Spin-polarized electrons in the n = 1 Landau level at ν = 2/3 with Rytova–Keldysh repulsion: bounds in the thermodynamic limit

Spin-polarized electrons are restricted to the n = 1 Landau level of the infinite plane, at filling ν = 2/3. In units of the magnetic length ℓ and e²/ℓ, the potential's Fourier transform is 2πf(q)/q with f = 1/(1 + q), the level's form factor is F(q) exp(−q²/4) with F = 1 − (1/2) q², and a uniform background cancels the q = 0 term. Bound e, the least energy per particle of a translation-invariant state.

Bounds are rounded outwards (lower ones down, upper ones up). Gaps come from the printed numbers.

A full level has the exchange energy −X, with X = ½∫ f F² exp(−q²/2) dq ≈ 0.28466 (rounded up), and uniform Hartree–Fock has e₀ = −νX ≈ −0.1898. Fourier components b_G of the local filling add Σ b_G² U(G)/(2ν), where U is the direct minus the exchange potential. These periodic states (the crystals are triangular), averaged over translations, bound e from above. Each shows its first shells with |b_G| > 0.002, with U at the unrounded G, and r collects the other shells and the rounding.
Stripes of wave number 1.25, G ≈ 1.25, 2.50, 5.00: e₀ + (3/4)·[2·0.276²·(−0.431) + 2·0.138²·(−0.354) + 2·0.069²·(−0.205) + r] ≤ −0.251, with r ≈ −0.001.
Hole crystal, G ≈ 1.56, 2.69, 3.11: e₀ + (3/4)·[6·0.182²·(−0.413) + 6·0.055²·(−0.346) + 6·0.029²·(−0.322) + r] ≤ −0.2573, with r ≈ −0.0001.
Two-hole bubbles, G ≈ 1.10, 1.90, 2.20: e₀ + (3/4)·[6·0.172²·(−0.417) + 6·0.013²·(−0.383) + 6·0.021²·(−0.367) + r] ≤ −0.2559, with r ≈ −0.0128.
Three-hole bubbles, G ≈ 0.90, 1.56, 1.80: e₀ + (3/4)·[6·0.170²·(−0.339) + 6·0.006²·(−0.413) + 6·0.027²·(−0.392) + r] ≤ −0.245, with r ≈ −0.014.

The pair projector on relative angular momentum m has the Fourier transform 4π L_m(q²) exp(−q²/2), with Laguerre's L_m. A positive-definite interaction costs at least its Hartree energy less its self-energy, which for that projector is ν − (−1)^m per particle. Pairs with even m don't occur, so their energies can be changed freely, and the others can be lowered. So add any pair energies w_m with w_m ≤ 0 for odd m and P(q) = f F² + 2q Σ w_m L_m(q²) ≥ 0 for q ≥ 0. As hole pairs can't be negative, the number of pairs per particle at each odd m is also at least 2(2ν − 1)/ν = 1. Then e ≥ −X − (1/3) Σ_even w_m + (2/3) Σ_odd w_m.
With w₀, …, w₄ = −0.028, 0, −0.027, −0.006, 0, Σ w_m L_m(x) = −0.061 + 0.072 x − 0.045 x²/2! + 0.006 x³/3!, at x = q². An exact root count shows P ≥ 0, with local minima of 0.0015 at q ≈ 1.47 and 0.012 at q ≈ 2.89. So e ≥ −0.28466 + (−1/3)·(−0.055) + (2/3)·(−0.006) ≥ −0.2704.

The table gives the best such bound, with w_m to six places, as more m are used, so its rows are separate certificates that can beat the more coarsely rounded working above. It also describes the dual optimum (uncertified): the rings where P = 0, which carry all its structure factor, and its pairs per particle in each channel, which would be 4/3 without correlations.
m ≤ | e ≥ | gap | first rings, q | pairs, m = 1, 3, … | time
0 | −0.2847 | 41% | – | – | 50 ms
2 | −0.2847 | 41% | – | – | 0.1 s
4 | −0.2701 | 19% | 1.47, 2.94 | 1.08, 1.00 | 0.3 s
6 | −0.2697 | 18% | 1.53, 2.87, 3.66 | 1.03, 1.00, 2.17 | 0.2 s
8 | −0.2697 | 18% | 1.53, 2.87, 3.66 | 1.03, 1.00, 2.16, 1.85 | 0.3 s
12 | −0.2697 | 18% | 1.53, 2.77, 3.37 | 1.03, 1.00, 2.24, 1.40 | 0.3 s
20 | −0.2696 | 18% | 1.52, 2.48, 2.99 | 1.03, 1.00, 2.24, 1.36 | 0.5 s
32 | −0.2696 | 18% | 1.52, 2.44, 2.85 | 1.03, 1.00, 2.23, 1.37 | 1 s
So −0.2696 ≤ e ≤ −0.2573, with the lower bound from the row m ≤ 20, whose own certificate isn't printed. Gaps are shares of e₀ − (−0.2573) = 0.0675, and include the trial state's error.

Other fillings, with m ≤ 20:
ν | e ≥ | e ≤ | best state tried
1/6 | −0.2258 | −0.2145 | electron crystal
1/4 | −0.2464 | −0.2266 | electron crystal
1/3 | −0.2545 | −0.2300 | electron crystal
2/5 | −0.2590 | −0.2352 | two-electron bubbles
1/2 | −0.2651 | −0.2421 | two-electron bubbles